Moment hierarchy for the transverse-field Ising antiferromagnet on the J₁–J₂ face-centred cubic lattice, J = (1, 1), h = 4

Spins 1/2 with Pauli matrices X, Y, Z sit on the infinite J₁–J₂ face-centred cubic lattice. Its 3D cell has one site (A), and A(1,0,0) is A shifted by (1,0,0) cells. Each cell's nine bonds form two symmetry classes:
class 1, J₁ = 1: A–A(1,0,0), A–A(0,1,0), A–A(0,0,1), A–A(1,−1,0), A–A(1,0,1), A–A(0,1,1) (first neighbours, making a connected net)
class 2, J₂ = 1: A–A(1,1,1), A–A(1,−1,1), A–A(1,−1,−1) (second neighbours, making separate nets)
H = Σ J ZᵢZⱼ − h Σ Xᵢ counts each bond once, with h = 4. Bound the ground-state energy per site, e.

Bounds and proved ranges are rounded outwards (lower ends down, upper ends up). Gaps and percentages come from the printed numbers.

Let z₁, z₂ be the means of ⟨ZZ⟩ over each class and x that of ⟨X⟩ over the sites. Then e = 6z₁ + 3z₂ − 4x. Squares give a first bound. Products are symmetrized, so that anticommuting strings cancel, and a string outside H is bounded by ±1.
Call A site 0 and A(1,0,0), A(−1,0,0), A(0,1,0), A(0,−1,0), A(0,0,1), A(0,0,−1), A(1,−1,0), A(−1,1,0), A(1,0,1), A(−1,0,−1), A(0,1,1), A(0,−1,−1), A(1,1,1), A(1,−1,1), A(1,−1,−1), A(−1,1,1), A(−1,1,−1), A(−1,−1,−1) sites 1 to 18, with T₁ = Z₀Z₁+Z₀Z₂+Z₀Z₃+Z₀Z₄+Z₀Z₅+Z₀Z₆+Z₀Z₇+Z₀Z₈+Z₀Z₉+Z₀Z₁₀+Z₀Z₁₁+Z₀Z₁₂, T₂ = Z₀Z₁₃+Z₀Z₁₄+Z₀Z₁₅+Z₀Z₁₆+Z₀Z₁₇+Z₀Z₁₈ and T₃ = X₀. For V = −1.6 − 0.1 T₁ − 0.1 T₂ + T₃,
  0 ≤ V² = 2.56 + 0.32 T₁ + 0.32 T₂ − 3.2 T₃ + 0.01 T₁² + 0.02 T₁T₂ − 0.2 T₁T₃ + 0.01 T₂² − 0.2 T₂T₃ + T₃².
On average T₁ = 12z₁, T₂ = 6z₂, T₃ = x, T₁² ≤ 72 + 48z₁ + 24z₂, T₁T₂ ≤ 48 + 24z₁, T₁T₃ = 0, T₂² ≤ 36, T₂T₃ = 0 and T₃² = 1, so 4.8 z₁ + 2.16 z₂ − 3.2 x ≥ −5.6.
Multiplying by 1.25 gives e ≥ −7 + R, with the remainder R = 0.3 z₂. Since z₂ ≥ −1, R ≥ −0.3. So e ≥ −7.3000.

Any state bounds e from above. These repeat a unit along the given cell vectors, perhaps with commuting or disjoint gates on top, so that interval arithmetic can evaluate them on the infinite lattice.
optimized unit | repeated by | e ≤
two unentangled spins | (1,0,0) (0,1,2) (0,1,0) | −4.3333
two spins with 18 commuting gates exp(−iθSᶻSᶻ), one a bond, in local axes | (1,0,0) (0,1,2) (0,1,0) | −4.4110
one 16-site cluster | (3,−1,0) (1,−2,1) (0,2,2) | −4.3645
one 16-site cluster joined by four 4-site gates | (3,−1,0) (1,−2,1) (0,2,2) | −4.3812

The matrix ⟨P†Q⟩ over any list of operators is positive semidefinite in every state. A ground state averaged over symmetries keeps its energy, so entries can be equated under translations and 48 point operations, and many vanish or coincide by spin symmetries and time reversal. Optimizing over the remaining entries, or moments, is a semidefinite program, whose dual certificate is verified in interval arithmetic. The list is centred on A, with 1 included, and reach is the sum of an operator's sites' distances from the centre, in bonds. For example, with A, A(1,0,0), A(1,1,1), A(−1,0,0) as sites 0 to 3, the matrix's real part includes
P \ Q | Z₀ | Z₁ | Z₂ | Z₃ | iY₀
Z₀ | 1 | z₁ | z₂ | z₁ | x
Z₁ | z₁ | 1 | z₁ | ⟨Z₁Z₃⟩ | 0
Z₂ | z₂ | z₁ | 1 | ⟨Z₂Z₃⟩ | 0
Z₃ | z₁ | ⟨Z₁Z₃⟩ | ⟨Z₂Z₃⟩ | 1 | 0
iY₀ | x | 0 | 0 | 0 | 1

rung | operators added (how many) | moments | e ≥ | relative gap to −4.4110 | uncertified z₁, z₂, x | seconds
1 | X, Y, Z to reach 1 (57); H's own bond strings to reach 1 (18) | 30 | −4.6384 | 5.2% | −0.04, −0.43, 0.78 | <0.1
2 | X, Y, Z to reach 2 (255); H's own bond strings to reach 2 (78) | 163 | −4.5223 | 2.5% | −0.03, −0.43, 0.76 | 0.4
3 | other Pauli strings on bonds to reach 1 (144) | 398 | −4.4829 | 1.6% | −0.03, −0.39, 0.78 | 1
4 | H's own bond strings to reach 3 (264) | 720 | −4.4829 | 1.6% | −0.03, −0.39, 0.78 | 5

Starting from rung 3's −4.4829, each group of operators is either dropped or extended by one shell:
operators | e ≥ if dropped | next reach (how many) | moments | e ≥ if extended
X, Y, Z | −4.6350 | not run | – | –
H's own bond strings | −4.4829 | 3 (264) | 720 | −4.4829
other Pauli strings on bonds | −4.5223 | not run | – | –
Dropping X, Y, Z costs most, 0.1521 or 212% of that rung's gap.

Rung 3 raises the −7.3000 worked out above to −4.4829, with a separate certificate that isn't printed. So −4.4829 ≤ e ≤ −4.4110, which is 0.0777 to 0.1496 below the unentangled state's −4.3333. Minimizing and maximizing a mean under rung 3 and e ≤ −4.4110 bounds it too.
symmetry-averaged mean | rung 4, uncertified | best trial state | proved range
z₁ | −0.032 | −0.017 | −0.074 to −0.001
z₂ | −0.393 | −0.443 | −0.638 to −0.119
x | 0.778 | 0.745 | 0.604 to 0.933
ZZ on A–A(1,1,0) (2 steps) | 0.015 | not run | −0.015 to 0.053
ZZ on A–A(2,0,0) (2 steps) | 0.357 | not run | 0.044 to 0.626
ZZ on A–A(1,1,−1) (3 steps) | −0.362 | not run | −0.639 to 0.008
ZZ on A–A(2,1,0) (3 steps) | −0.012 | not run | not run

At other values of h, rung 3 and a state with commuting gates, its repeating unit and angles chosen afresh for each row, give these bounds, beside the rung's uncertified means:
h | e ≥ | e ≤ | relative gap | z₁ | z₂ | x | ZZ on A–A(1,1,0)
1 | −3.0849 | −3.0836 | 0.042% | −0.0002 | −0.97 | 0.17 | 0.0001
2 | −3.3490 | −3.3382 | 0.32% | −0.003 | −0.87 | 0.36 | 0.002
3 | −3.8103 | −3.7747 | 0.94% | −0.01 | −0.68 | 0.57 | 0.01
5 | −5.3447 | −5.2757 | 1.3% | −0.05 | −0.15 | 0.92 | 0.02
6 | −6.2856 | −6.2448 | 0.65% | −0.05 | −0.10 | 0.95 | 0.02
8 | −8.2202 | −8.2003 | 0.24% | −0.04 | −0.06 | 0.98 | 0.01